Ground-state bootstrap of three planar rotors with dipole-like coupling

The angles φⱼ have period 2π, and nⱼ = −i ∂/∂φⱼ has no cut-off. H = 2n₁² + n₂² + n₃² + V, with
  V = −9 cos(φ₁ + φ₂) − 3 cos(φ₁ − φ₂) − 9 cos(φ₂ + φ₃) − 3 cos(φ₂ − φ₃) − cos 3φ₂.
Bound the ground energy E₀ on both sides.

Bounds are rounded outwards (lower ones down, upper ones up). Gaps and growth factors come from the printed numbers.

The ground state is invariant under (φ₁, φ₂, φ₃) → (−φ₁, −φ₂, −φ₃). For an angle θ, write i[H, θ] = 2κm with [θ, m] = i, and V′ = i[m, V]. The stationarity of m sin tθ is the recursion 2κt⟨m cos tθ m⟩ = ⟨V′ sin tθ⟩ − ½κt³⟨cos tθ⟩. For instance, at t = 1:
  θ = φ₁ + φ₂: κ = 3, m = (2n₁ + n₂)/3, V′ = 9 sin(φ₁ + φ₂) + sin(φ₁ − φ₂) + 3 sin(φ₂ + φ₃) + sin(φ₂ − φ₃) + sin 3φ₂
    ⟨m cos θ m⟩ = (9 − ⟨cos 2φ₁⟩ − 3⟨cos(φ₁ + φ₂)⟩ + ⟨cos(φ₁ + φ₃)⟩ + 3⟨cos(φ₁ − φ₃)⟩ + ⟨cos 2φ₂⟩ + ⟨cos(φ₁ − 2φ₂)⟩ − 9⟨cos(2φ₁ + 2φ₂)⟩ − 3⟨cos(φ₁ + 2φ₂ + φ₃)⟩ − ⟨cos(φ₁ + 2φ₂ − φ₃)⟩ − ⟨cos(φ₁ + 4φ₂)⟩)/12
  θ = φ₁ − φ₂: κ = 3, m = (2n₁ − n₂)/3, V′ = 3 sin(φ₁ + φ₂) + 3 sin(φ₁ − φ₂) − 3 sin(φ₂ + φ₃) − sin(φ₂ − φ₃) − sin 3φ₂
    ⟨m cos θ m⟩ = (3 − 3⟨cos 2φ₁⟩ + 3⟨cos(φ₁ + φ₃)⟩ + ⟨cos(φ₁ − φ₃)⟩ − 3⟨cos(φ₁ − φ₂)⟩ + 3⟨cos 2φ₂⟩ + ⟨cos(φ₁ + 2φ₂)⟩ − 3⟨cos(2φ₁ − 2φ₂)⟩ − ⟨cos(φ₁ − 2φ₂ + φ₃)⟩ − 3⟨cos(φ₁ − 2φ₂ − φ₃)⟩ − ⟨cos(φ₁ − 4φ₂)⟩)/12

For a real periodic F, H is the local energy ε = (H exp F)/exp F plus a positive form in the operators ∂ⱼ − ∂ⱼF. Take
  F = 0.96 cos(φ₁ + φ₂) + 0.55 cos(φ₁ − φ₂) + 1.1 cos(φ₂ + φ₃) + 0.55 cos(φ₂ − φ₃) + 0.04 cos 3φ₂
  ∂₁F = −0.96 sin(φ₁ + φ₂) − 0.55 sin(φ₁ − φ₂)
  ∂₂F = −0.96 sin(φ₁ + φ₂) + 0.55 sin(φ₁ − φ₂) − 1.1 sin(φ₂ + φ₃) − 0.55 sin(φ₂ − φ₃) − 0.12 sin 3φ₂
  ∂₃F = −1.1 sin(φ₂ + φ₃) + 0.55 sin(φ₂ − φ₃)
  ε = −3.35585 + 0.528 cos 2φ₁ − 6.12 cos(φ₁ + φ₂) − 1.133 cos(φ₁ + φ₃) − 1.3585 cos(φ₁ − φ₃) − 1.35 cos(φ₁ − φ₂) − 0.528 cos 2φ₂ − 6.8 cos(φ₂ + φ₃) − 1.9 cos(φ₂ − φ₃) − 0.066 cos(φ₁ + 2φ₂) − 0.1152 cos(φ₁ − 2φ₂) − 0.64 cos 3φ₂ − 0.066 cos(2φ₂ + φ₃) − 0.132 cos(2φ₂ − φ₃) + 1.3824 cos(2φ₁ + 2φ₂) + 0.45375 cos(2φ₁ − 2φ₂) + 1.056 cos(φ₁ + 2φ₂ + φ₃) + 0.528 cos(φ₁ + 2φ₂ − φ₃) + 0.3025 cos(φ₁ − 2φ₂ + φ₃) + 0.605 cos(φ₁ − 2φ₂ − φ₃) + 1.21 cos(2φ₂ + 2φ₃) + 0.3025 cos(2φ₂ − 2φ₃) + 0.1152 cos(φ₁ + 4φ₂) + 0.066 cos(φ₁ − 4φ₂) + 0.132 cos(4φ₂ + φ₃) + 0.066 cos(4φ₂ − φ₃) + 0.0072 cos 6φ₂
A sum of squares proves ε ≥ −17.2, so E₀ ≥ −17.2.

At level L, an operator O combines products of up to L of V's exponentials, and of up to L − 1 with one nⱼ. Every state has ⟨O†O⟩ ≥ 0, and the ground state is stationary and has ⟨O†[H, O]⟩ ≥ 0 too. The least and greatest ⟨H⟩ that they allow bound E₀, by exactly checked semidefinite duals. The gap is from the lower bound to the best trial energy, relative to the zero-point energy, E₀ − min V ≈ 9.21.

L | operators | lower, from ⟨O†O⟩ alone | lower | upper | gap | seconds
1 | 14 | −16.68 | −16.51 | none | 0.078 | 0.09
2 | 88 | −15.815 | −15.7966 | −12.53 | 7.8×10⁻⁴ | 62

Trial states give E₀ ≤ −15.61 (a product state) and E₀ ≤ −15.7894 (all |nⱼ| ≤ 9). With constraints left out at level 2:

restriction | lower | distance from the best trial energy grows by
no exponential multiplies an nⱼ | −15.91 | ×17
only multiples of one term's angle | −15.809 | ×2.7
no new operator uses φ₂ − φ₃ | −15.805 | ×2.2

The constraints bound other means too. The last two columns are uncertified.

mean of | certified at level 2, with ⟨H⟩ ≤ the trial energy | an optimum of ⟨O†O⟩ ≥ 0 at level 1 | product state
cos(φ₁ − φ₂) | [0.7440, 0.7486] | 0.75 | 0.79
cos(φ₁ + φ₂) | [0.8116, 0.8138] | 0.81 | 0.79
cos(φ₂ − φ₃) | [0.7889, 0.7934] | 0.79 | 0.83
cos(φ₂ + φ₃) | [0.8491, 0.8508] | 0.85 | 0.83

The harmonic approximation min V + ½Σω, with min V ≈ −25 and ω ≈ 4.47, 6.31, 8.84, gives −15.19, which is provably too high.